Magnetization steps of spins 1/2 on a cube with a bridging site beside each edge

All 20 sites have spin s = 1/2. H = Σ J Sᵢ·Sⱼ over 36 bonds:
J = 1 on the path 1–2–…–8, 1–4, 1–6, 1–9, 1–10, 1–11, 2–7, 2–9, 2–12, 2–13, 3–8, 3–12, 3–14, 3–15, 4–10, 4–14, 4–16, 5–8, 5–16, 5–17, 5–18, 6–11, 6–17, 6–19, 7–13, 7–19, 7–20, 8–15, 8–18, 8–20
Bound the lowest energy E(S) of each total spin. With M the total Sᶻ, which M are provably the ground state's in H − hM?

Bounds on E(S) are rounded outwards (lower ones down, upper ones up). Gaps, steps and percentages come from the printed numbers.

The polarized state has E(10) = 36×0.25 = 9. A magnon Σ uᵢS⁻ᵢ lowers this by ε if εuᵢ = Σⱼ J sⱼ(uᵢ − uⱼ). Here Σⱼ J sⱼ is 3 on {1…8} and 1 on {9…20}, which leads to ε(ε − 1/2)³(ε − 1)⁵(ε − 5/2)(ε − 3)³(ε − 9/2)(ε² − (9/2)ε + 3)³ = 0. The largest ε is 4.5. Magnons are bosons whose hard cores and SᶻSᶻ repulsion (J > 0) only raise the energy, so E(10 − k) ≥ 9 − 4.5k, and ε is the saturation field. A mode with this ε has u = 1 on {1,3,5,7} and −1 on {2,4,6,8}, and 0 elsewhere.

For S = 6, split H − 3M into solvable pieces and their symmetry images, whose minima add up to a lower bound. S(A) sums the spins on the sites A, and a ⊗ b → c gives the sizes of two spins and of their sum. M′ is a piece's own M:
  0.3 S₁·S(2,4,6) is least at 1/2 ⊗ 3/2 → 1: 0.3×(−1.25) = −0.375 [8 images]
  0.6 S₁·S(9,10,11) − 1.2M′ is least at 1/2 ⊗ 3/2 → 1: 0.6×(−1.25) − 1.2×1 = −1.95 [8 images]
  0.2 S(1,2,9)² − 0.6M′ is least at spin 1/2: 0.2×0.75 − 0.6×(1/2) = −0.15 [12 images]
Bonds in several pieces get their full J: 0.4 + 2×0.3 = 1 on 1–2; 0.6 + 0.4 = 1 on 1–9 (and bonds equivalent by symmetry). The pieces' fields total 1.2 + 3×0.6 = 3 on 1…8; 2×1.2 + 0.6 = 3 on 9…20. Subtract the squares' s(s+1) terms, 5.4. The sum is −8×0.375 − 8×1.95 − 12×0.15 − 5.4 = −25.8, so at M = S, E(S) ≥ −25.8 + 3S.

A moment bound minimizes ⟨H⟩ requiring only ⟨O†O⟩ ≥ 0 for spin polynomials O of a given degree (at degree 3, scalars and vectors on connected sites), and that S² acts as S(S+1) in the moments used. From degree 2 it also uses two facts about a sector's lowest state: ⟨[H, Sᵢ·Sⱼ×Sₖ]⟩ = 0, and ⟨[O, [H, O]]⟩ ≥ 0 for O = Σ c Sᵢ·Sⱼ. At S = 6 the sizes are 10 (<0.1 s), 375 (1 s) and 1357 (5 s) moments. Certified bounds on E(S), with the pieces retuned for each S:
S | multiplets | magnons ≥ | pieces ≥ | degree 1 ≥ | degree 2 ≥ | degree 3 ≥ | trial ≤
9 | 19 | 4.500 | 4.500 | −11.046 | 4.499 | 4.499 | 4.500
8 | 170 | 0.000 | 0.000 | −12.591 | 0.477 | 0.535 | 0.538
7 | 950 | −4.500 | −4.500 | −13.385 | −2.867 | −2.719 | −2.660
6 | 3705 | −9.000 | −7.800 | −13.501 | −5.484 | −5.357 | −5.286
5 | 10,659 | −13.500 | −9.000 | −13.501 | −6.868 | −6.513 | −6.337
4 | 23,256 | −18.000 | −9.000 | −13.501 | −7.725 | −7.308 | −7.074
3 | 38,760 | −22.500 | −9.000 | −13.501 | −8.238 | −7.841 | −7.605
2 | 48,450 | −27.000 | −9.000 | −13.501 | −8.442 | −8.153 | −8.023
1 | 41,990 | −31.500 | −9.000 | −13.501 | −8.440 | −8.134 | −7.863
0 | 16,796 | −36.000 | −9.000 | −13.501 | −8.421 | −8.102 | −7.852

Relative to the spectrum's width, about 9 + 8.023 = 17.023, the worst gaps to the trial energies are 165% for magnons (at S = 0), 16% for pieces (at S = 5), 91% for degree 1 (at S = 9), 3.8% for degree 2 (at S = 4) and 1.6% for degree 3 (at S = 1).

M = S is lowest wherever its trial energy − hS is below the lower bound − hS′ of every other spin S′. That proves these steps below saturation:
  M = 2 between h = −8.023 + 8.134 = 0.111 and −7.841 + 8.023 = 0.182
  M = 5 between h = −6.337 + 7.308 = 0.971 and −5.357 + 6.337 = 0.98
  M = 6 between h = −5.286 + 6.513 = 1.227 and −2.719 + 5.286 = 2.567
  M = 7 between h = −2.66 + 5.357 = 2.697 and 0.535 + 2.66 = 3.195
  M = 8 between h = 0.538 + 2.719 = 3.257 and 4.5 − 0.538 = 3.962
  M = 9 between h = 4.5 − 0.535 = 3.965 and 9 − 4.5 = 4.5
The widest of these, at 3/5 of the full M, spans 30% of the saturation field. The table leaves M = 0, 1, 3 and 4 undecided.